A particle in a polyiamond of 19 triangles

·· ▲A ▼B ▲C ·· ··
▲D ▼E ▲F ▼G ▲H ▼I
▼J ▲K ▼L ▲M ▼N ▲O
·· ▼P ▲Q ▼R ▲S ··

These equilateral triangles of side 1 are joined along their common edges. Bound the lowest eigenvalue λ₁ of the continuum −∇² with hard walls. Where is the particle?

Bounds are rounded outwards (lower ones down, upper ones up), and the tabulated levels μ are rounded down. Gaps come from the printed bounds.

The area is 19√3/4, so Faber–Krahn gives λ₁ ≥ 2.208. Along the three lattice directions, chord lengths ℓ are at most (4, 3, 3) in E, F, L and M; (3, 3, 3) in D, G, H, J, K and N; (4, 3, 2) in A and R. Each chord costs at least π²/ℓ², |∇ψ|² is 2/3 of the three squared derivatives' sum, and no triangle, listed or not, has a smaller Σ1/ℓ² than the first, so λ₁ ≥ (2π²/3)(1/16 + 1/9 + 1/9) ≥ 1.873.

Crouzeix–Raviart functions are linear on each triangle and match only at edge midpoints. Their lowest level μ obeys μu = 16u − 4s, where s sums u over the other edges of an edge's two triangles. By Collatz–Wielandt, the largest s/u for any positive u on the 22 inner edges bounds μ from below:

edge | u | s | s/u ≤
AB | 18 | 39 + 20 = 59 | 3.278
AE | 39 | 18 + 40 + 75 = 133 | 3.411
BC | 20 | 18 + 50 = 68 | 3.400
CG | 50 | 20 + 84 + 69 = 173 | 3.460
DE | 40 | 39 + 24 + 75 = 138 | 3.450
DJ | 24 | 40 + 42 = 82 | 3.417
EF | 75 | 39 + 40 + 84 + 96 = 259 | 3.454
FG | 84 | 50 + 75 + 96 + 69 = 290 | 3.453
FL | 96 | 75 + 84 + 79 + 93 = 331 | 3.448
GH | 69 | 50 + 84 + 39 + 66 = 239 | 3.464
HI | 39 | 69 + 66 = 135 | 3.462
HN | 66 | 69 + 39 + 78 + 42 = 228 | 3.455
JK | 42 | 24 + 79 + 42 = 145 | 3.453
KL | 79 | 96 + 42 + 42 + 93 = 273 | 3.456
KP | 42 | 42 + 79 + 23 = 144 | 3.429
LM | 93 | 96 + 79 + 78 + 69 = 322 | 3.463
MN | 78 | 66 + 93 + 69 + 42 = 270 | 3.462
MR | 69 | 93 + 78 + 36 + 31 = 238 | 3.450
NO | 42 | 66 + 78 = 144 | 3.429
PQ | 23 | 42 + 36 = 78 | 3.392
QR | 36 | 69 + 23 + 31 = 123 | 3.417
RS | 31 | 69 + 36 = 105 | 3.388

So μ ≥ 16 − 4×239/69 = 148/69, from GH. Liu's bound 1/λ₁ ≤ 1/μ + (0.1893h)² allows for what such functions miss on triangles of side h. With h = 1 it gives λ₁ ≥ 1.991. From above, take a continuous piecewise linear ψ with these values on the lattice with h = 1/2, where dots lie on the wall:

         ·   ·   ·
       ·   5   5   ·
     ·   8  12   9   ·   ·   ·
   ·   9  16  16  11   4   ·
 ·   7  15  19  16   9   ·
   ·   9  16  17  11   4   ·
     ·   8  12  10   ·   ·   ·
       ·   5   6   3   ·
         ·   ·   ·   ·   ·

With Σψ² = 3182 and Σψψ′ = 8029 over neighbouring pairs, λ₁ ≤ 32(9546 − 8029)/(9546 + 8029) ≤ 2.763. On finer meshes, the same two methods give:

h | edges | μ | lower | upper | gap/upper | time
1/2 | 101 | 2.4309 | 2.379 | 2.755 | 14% | 10 ms
1/4 | 430 | 2.5103 | 2.496 | 2.621 | 4.8% | 20 ms
1/8 | 1772 | 2.5389 | 2.535 | 2.579 | 1.7% | 50 ms
1/16 | 7192 | 2.549 | 2.548 | 2.565 | 0.66% | 0.4 s (also bounding λ₂ to λ₅)

Given λ₂ ≥ 5.82 from the last mesh, Lehmann–Goerisch with 1565 quartic functions narrows this to 2.556574 ≤ λ₁ ≤ 2.556630.

From the largest down, the probabilities in the best trial state, and in brackets those of the Crouzeix–Raviart eigenvector at h = 1 (both uncertified), are L 18.5% (16.5%), F 17.5% (15.0%), M 11.3% (13.4%), G 9.6% (9.9%), K 8.1% (6.6%), E 7.5% (5.9%), N 5.5% (8.4%), H 5.2% (7.4%), R 3.3% (4.7%), J 2.4% (1.6%), D 2.4% (1.4%), P 2.0% (1.5%) and the other seven together 6.7% (7.7%).